A waveguide of width 4 with two bulges

x | 0 | 4 | 7 | 11 | 13 | 17 | 19
ceiling | 4 | 5 | 4 | 1 | 1 | 5 | 5
floor | 0 | −1 | −1 | −2 | −1 | 0 | 1

Two hard walls run straight between these heights, and level beyond them. Bound the eigenvalues λₙ of −∇² below the continuum.

Bounds are rounded outwards (lower ones down, upper ones up), and all levels with the potential V are rounded down. Gaps and percentages come from the printed numbers.

The continuum's edge is π²/16 = 0.6168503. A cross-section of width w costs at least V = π²/w², so the lowest level of −f″ + Vf is a lower bound. Trial states f(x) times the local transverse ground state instead see W = V + (π²(a² + ab + b²)/3 + (a − b)²/4)/w², where a and b are the floor's and ceiling's slopes. So every level of −f″ + Wf is an upper bound (Born–Huang).

x | w | a, b | Ww²
0 to 4 | 4 to 6 | −1/4, 1/4 | 49π²/48 + 1/16 = 10.14
4 to 7 | 6 to 5 | 0, −1/3 | 28π²/27 + 1/36 = 10.26
7 to 11 | 5 to 3 | −1/4, −3/4 | 61π²/48 + 1/16 = 12.61
11 to 13 | 3 to 2 | 1/2, 0 | 13π²/12 + 1/16 = 10.75
13 to 17 | 2 to 5 | 1/4, 1 | 23π²/16 + 9/64 = 14.33
17 to 19 | 5 to 4 | 1/2, 0 | 13π²/12 + 1/16 = 10.75

At the energy edge − κ², the solution that decays on the left starts with f′/f = κ. By Sturm, a level lies lower exactly if f has a node or ends with f′/f < −κ. In unit steps, integrate with each step's least V at κ = 0.48, and with its largest W at κ = 0.37. The integration carries unrounded values.

to x | w there | least V | f′/f | largest W | f′/f
1 | 9/2 | 0.487 | 0.394 | 0.634 | 0.382
2 | 5 | 0.395 | 0.289 | 0.501 | 0.292
3 | 11/2 | 0.326 | 0.176 | 0.406 | 0.166
4 | 6 | 0.274 | 0.050 | 0.335 | 0.012
5 | 17/3 | 0.274 | −0.063 | 0.320 | −0.156
6 | 16/3 | 0.307 | −0.155 | 0.361 | −0.335
7 | 5 | 0.347 | −0.231 | 0.411 | −0.617
8 | 9/2 | 0.395 | −0.289 | 0.622 | −1.171
9 | 4 | 0.487 | −0.266 | 0.788 | node
10 | 7/2 | 0.617 | −0.069 | 1.029 | –
11 | 3 | 0.806 | 0.319 | 1.401 | –
12 | 5/2 | 1.097 | 0.713 | 1.721 | –
13 | 2 | 1.579 | 1.042 | 2.689 | –
14 | 11/4 | 1.305 | 0.970 | 3.582 | –
15 | 7/2 | 0.806 | 0.722 | 1.895 | –
16 | 17/4 | 0.546 | 0.519 | 1.170 | –
17 | 5 | 0.395 | 0.347 | 0.793 | –
18 | 9/2 | 0.395 | 0.264 | 0.531 | –
19 | 4 | 0.487 | 0.288 | 0.672 | –

The first ends above −0.48 with no node, so no level is below 0.3864. The second has a node, so λ₁ ≤ 0.4800. These and finer steps give these levels, where with V only the first is a bound:

step | levels with V | with W
1 | 0.3931, 0.5806, 0.6045 | 0.4724
1/4 | 0.4118, 0.6058 | 0.4466
1/32 | 0.4179, 0.61166 | 0.4399

Cutting off a lead 1.5 widths down with a Robin wall of coefficient κ leaves a tail that costs at least its threshold minus κ². So λₙ is at least the smaller of that and the cut region's n-th level, which finite elements bound by Lehmann–Goerisch. The same functions, with tails that decay at the rate κ, give upper bounds. Binding is the edge minus the upper bound.

n | κ | lower | upper | binding/edge | gap/binding
1 | 0.4252 | 0.435989 | 0.435991 | 29.3% | 0.0011%

Neumann cuts at x = 0 and 19 leave level 2 at or above 0.6680, so exactly one level lies below the edge. Of the binding energy of λ₁, in steps of 1/32, V gives 110%, and W gives 98%. The stepped V also has one spurious level.